Lower bounds from smaller clusters, for a biexciton with hole mass 1 and electron masses 10 and 2 in a plane

Four point charges move in a continuous plane, with H = Σ pᵢ²/2mᵢ + Σᵢ<ⱼ qᵢqⱼ/rᵢⱼ and ħ = 1. Particles 1 to 4 have charges −1, −1, +1, +1 and masses 10, 2, 1, 1. E is the bottom of the spectrum, at zero total momentum, with identical particles symmetric in space. Labels such as 13 name groups of particles. Bound E by splitting H.

Bounds are rounded outwards (lower ones down, upper ones up). Gaps, and percentages of them, come from the printed numbers.

If H is split into pieces, E is at least the sum of their ground energies. An attraction −g/r with kinetic energy νk²/2, where the momentum k is conjugate to the separation, has the ground energy −2g²/ν. An isolated pair has ν = 1/mᵢ + 1/mⱼ:
attracting pairs | g | ν | energy alone
13, 14 | 1 | 1.1 | −20/11
23, 24 | 1 | 1.5 | −4/3

Drop the repulsions (12, 34) and divide each particle's kinetic energy equally among its attractions. Rounded down, the pairs get ν₁₃ = ν₁₄ = 0.55; ν₂₃ = ν₂₄ = 0.75, so E ≥ −2[2 × 1/0.55 + 2 × 1/0.75] ≥ −12.607. Better, particle 1 gives 0.5 to 13 and 0.5 to 14; 2 gives 0.5 to 23 and 0.5 to 24; 3 gives 0.6 to 13 and 0.4 to 23; 4 gives 0.6 to 14 and 0.4 to 24. Then ν₁₃ = ν₁₄ = ν₂₃ = ν₂₄ = 0.65, and E ≥ −2[4 × 1/0.65] ≥ −12.308.

At zero total momentum p₁ can be eliminated, and any combination Σcₙpₙ with cⱼ − cᵢ = 1 (and c₁ = 0) is conjugate to the separation of i and j. A semidefinite program picks
k₁₃ = 0.302p₂ + p₃ + 0.135p₄, ν₁₃ = 0.817
k₁₄ = 0.302p₂ + 0.135p₃ + p₄, ν₁₄ = 0.817
k₂₃ = −0.486p₂ + 0.514p₃ − 0.123p₄, ν₂₃ = 0.952
k₂₄ = −0.486p₂ − 0.123p₃ + 0.514p₄, ν₂₄ = 0.952
To three decimals, Σνk² is 0.599p₂² + 1.098p₃² + 1.098p₄² + 0.198p₂·p₃ + 0.198p₂·p₄ + 0.2p₃·p₄, and twice the kinetic energy is 0.6p₂² + 1.1p₃² + 1.1p₄² + 0.2p₂·p₃ + 0.2p₂·p₄ + 0.2p₃·p₄. Unrounded, the latter minus the former is positive semidefinite. So E ≥ −2[2 × 1/0.817 + 2 × 1/0.952] ≥ −9.098.

A triple can also keep part of a repulsion. Each takes a positive part of the kinetic form, which fixes its three ν (rounded here, with their shares of the isolated values; the rest of each is spent in triples that lack that pair). Its energy is at least inf (hφ)/φ for its Hamiltonian h and any φ > 0 (Barta). Here log φ is a polynomial of 255 terms in compactified distances, and Bernstein expansions verify the infimum. With optimized shares:
134: potential −0.5/r₁₃ − 0.5/r₁₄ + 0.62/r₃₄, with ν₁₃ = 0.4320 (39%), ν₁₄ = 0.4320 (39%), ν₃₄ = 0.3596 (18%). Its pair 13 alone would have −1.157, and the triple is above −1.1784.
234: potential −0.33/r₂₃ − 0.33/r₂₄ + 0.38/r₃₄, with ν₂₃ = 0.3972 (26%), ν₂₄ = 0.3972 (26%), ν₃₄ = 0.0782 (3.9%). Its pair 23 alone would have −0.5483, and the triple is above −0.6130.
123 (and likewise 124): potential −0.5/r₁₃ − 0.67/r₂₃ + 0.5/r₁₂, with ν₁₃ = 0.6184 (56%), ν₂₃ = 0.9379 (63%), ν₁₂ = 0.0981 (16%). Its pair 23 alone would have −0.9572, and the triple is above −1.3018, by a smaller φ of 71 terms.
So E ≥ −1.1784 − 0.6130 − 2 × 1.3018 ≥ −4.395.

From above, 200 correlated Gaussians give E ≤ −3.532, in ball arithmetic. Relative to that energy:
pieces | E ≥ | gap | seconds
pairs, equal shares | −12.607 | 257% | –
pairs, tuned shares | −12.308 | 248% | –
pairs, mixed momenta | −9.098 | 158% | 0.03
triples | −4.395 | 24% | 150
Thus −4.395 ≤ E ≤ −3.532, from the row for triples. Triples close 84% of the gap that pairs leave.

The rest is uncertified. The triples' own trial energies add up to −4.186, so up to about 24% of their gap comes from bounding them, and the rest from the splitting. With the repulsions dropped, the best triples would give about −8.58. In the Gaussian state the repulsion is 1.45 (12) and 1.43 (34), or 52% of the pairs' gap of 5.566. Each triple's mean in that state exceeds its bound. The last column is the loss, relative to |E|, of the best splitting without that triple and its copies.
triple | mean | excess, over all copies | loss without it
134 | −0.9458 | 0.2326 | 13%
234 | −0.4111 | 0.2019 | 8.4%
123 (×2) | −1.0880 | 0.4276 | 62%

The relaxations' optimal ⟨1/r⟩, beside the Gaussian state's:
pairs | coupling | pairs' optimum | triples' optimum | Gaussians
12 | +1 | dropped | 1.3 | 1.45
13, 14 | −1 | 4.90 | 2.9 | 2.79
23, 24 | −1 | 4.20 | 2.4 | 2.18
34 | +1 | dropped | 0.99 | 1.43